Closed-form bounds for a C₂₀H₁₄ hydrocarbon with four hexagons in the Hubbard model

The molecule is C₂₀H₁₄, with the SMILES C=C1C=CC2=C3C=CC4=CC=CC=C4C3=CC(=C)C2=C1. Its 20 carbons, numbered in that order, have one π orbital each, and the 23 bonds are 1–2–…–18, 19–20, 2–20, 5–19, 6–15, 9–14 and 17–19. The Hamiltonian is H = −t Σ hᵢⱼ + U Σ nᵢ↑nᵢ↓, where hᵢⱼ = Σσ (c†ᵢσ cⱼσ + h.c.) hops along a bond. Here t = 1 and U = 2, so energies are in units of t.

We bracket E₀, the lowest energy of this finite lattice model with 20 π electrons, from the bond graph and its spectrum. Working figures are rounded, while bounds come from interval arithmetic.

Bounds are rounded outwards (lower ones down, upper ones up), and working figures to the nearest. Gaps and percentages come from the printed bounds, and a percentage after “at least” is rounded down.

The graph is bipartite, with the 10 atoms 1, 3, 5, 7, 9, 11, 13, 15, 17 and 20 on one sublattice and 10 on the other, so by Lieb's theorem the ground state has spin 0. Its adjacency matrix A has no zero eigenvalues, and the eigenvalues are ±x, where y = x² solves y¹⁰ − 23y⁹ + 219y⁸ − … + 4 = 0. So x = 2.52626, 2.21222, 1.80994, 1.65840, 1.35265, 1.33310, 0.92638, 0.86594, 0.68454 and 0.12041. Dropping the repulsion gives E₀ ≥ −2Σx ≥ −26.980.

At half filling the repulsion equals Σ(nᵢ − 1)². Give each atom all of its repulsion and half of each hop. Its d neighbours act as one orbital with hopping √d/2, so that star's lowest energy is 0.5 − √(0.25 + d). With two of degree 1, 10 of degree 2 and eight of degree 3, E₀ ≥ −2×0.6181 − 10×1.0000 − 8×1.3028 = −21.6586.

Langer and Mattis's bound splits H − 10 by spin, into two copies of Tσ + 0.5Σsᵢ(nᵢσ − ½), where Tσ is one spin's hopping and sᵢ = 2nᵢ,−σ − 1 = ±1 is conserved. With s the diagonal matrix of those signs, each is at least −½tr√(A² + 0.25 − 0.5(As + sA)). Changing sign on one sublattice reverses only the last term, so by concavity it can be dropped:
E₀ ≥ 10 − tr√(A² + 0.25) ≈ 10 − 2(2.5753 + 2.2680 + 1.8777 + 1.7321 + 1.4421 + 1.4238 + 1.0527 + 0.9999 + 0.8477 + 0.5143) = −19.4672, and the certified bound is E₀ ≥ −19.468.

For upper bounds, let the two spins fill the negative levels of −A with opposite staggered potentials ±Δ. At Δ = 0.3, with ω = √(x² + Δ²), each eigenvalue ±x contributes −x²/ω to the hopping energy and Δ/ω to the total staggered moment.

x | eigenvalues | ω | x²/ω | Δ/ω
2.52626 | 2 | 2.5440 | 2.5086 | 0.1179
2.21222 | 2 | 2.2325 | 2.1921 | 0.1344
1.80994 | 2 | 1.8346 | 1.7856 | 0.1635
1.65840 | 2 | 1.6853 | 1.6319 | 0.1780
1.35265 | 2 | 1.3855 | 1.3206 | 0.2165
1.33310 | 2 | 1.3664 | 1.3006 | 0.2196
0.92638 | 2 | 0.9737 | 0.8814 | 0.3081
0.86594 | 2 | 0.9164 | 0.8183 | 0.3274
0.68454 | 2 | 0.7474 | 0.6270 | 0.4014
0.12041 | 2 | 0.3233 | 0.0448 | 0.9279

The hopping energy is −26.2218, and the moment per atom is m = 0.29947. Each atom's double occupancy is (1 − mᵢ²)/4, and uneven moments only lower the total, so this spin-density wave's repulsion is at most 10(1 − m²) ≈ 9.1032, and E₀ ≤ −17.118. A self-consistent unrestricted determinant reaches −17.296, with |n↑ − n↓| = 0.74 (1), 0.69 (18), 0.39 (16), 0.35 (20), 0.28 (3), 0.24 (17), 0.23 (8), 0.22 (4), 0.21 (2), 0.20 (5), 0.19 (6, 19), 0.17 (7, 15), 0.13 (10), 0.12 (13), 0.11 (12, 14), 0.10 (11) and 0.09 (9) on the atoms in brackets.

The free determinant Φ can also be mixed with Σ(nᵢ↑ − ½)(nᵢ↓ − ½)Φ. Φ's bond orders pᵢⱼ = (sign A)ᵢⱼ run from 0.394 on 17–19 to 0.775 on 3–4. Before rounding, they have Σp⁴ = 3.435 over all pairs and Σp³ = 5.116 over bonds. By Wick's theorem the new state has norm² v = (20 + 2×3.435)/16 = 1.679, and lies (26.980 + 2×5.116)/(4v) = 5.541 above Φ. This two-state mixture has about −16.980 + 2.7705 − √(2.7705² + 4v), and gives E₀ ≤ −18.003.

With the two-state mixture, −19.468 ≤ E₀ ≤ −18.003, a gap of 8.1% of that state's binding energy from separate atoms. A matrix-product state of bond dimension 200 reaches −18.461, so at least 31% of that gap is on the upper side. Redoing the closed-form constructions at other U, with Δ retuned (to 0, the free determinant, for U ≤ 1), gives:

U | E₀ ≥ | ≤ spin-density wave | ≤ two-state mixture | gap to the best of these
0.5 | −24.698 | −24.479 | −24.554 | 0.59%
1 | −22.737 | −21.979 | −22.267 | 2.1%
4 | −14.806 | −10.495 | −10.087 | 41%
8 | −9.639 | −5.608 | 5.059 | 72%
16 | −5.440 | −2.856 | 34.871 | 90%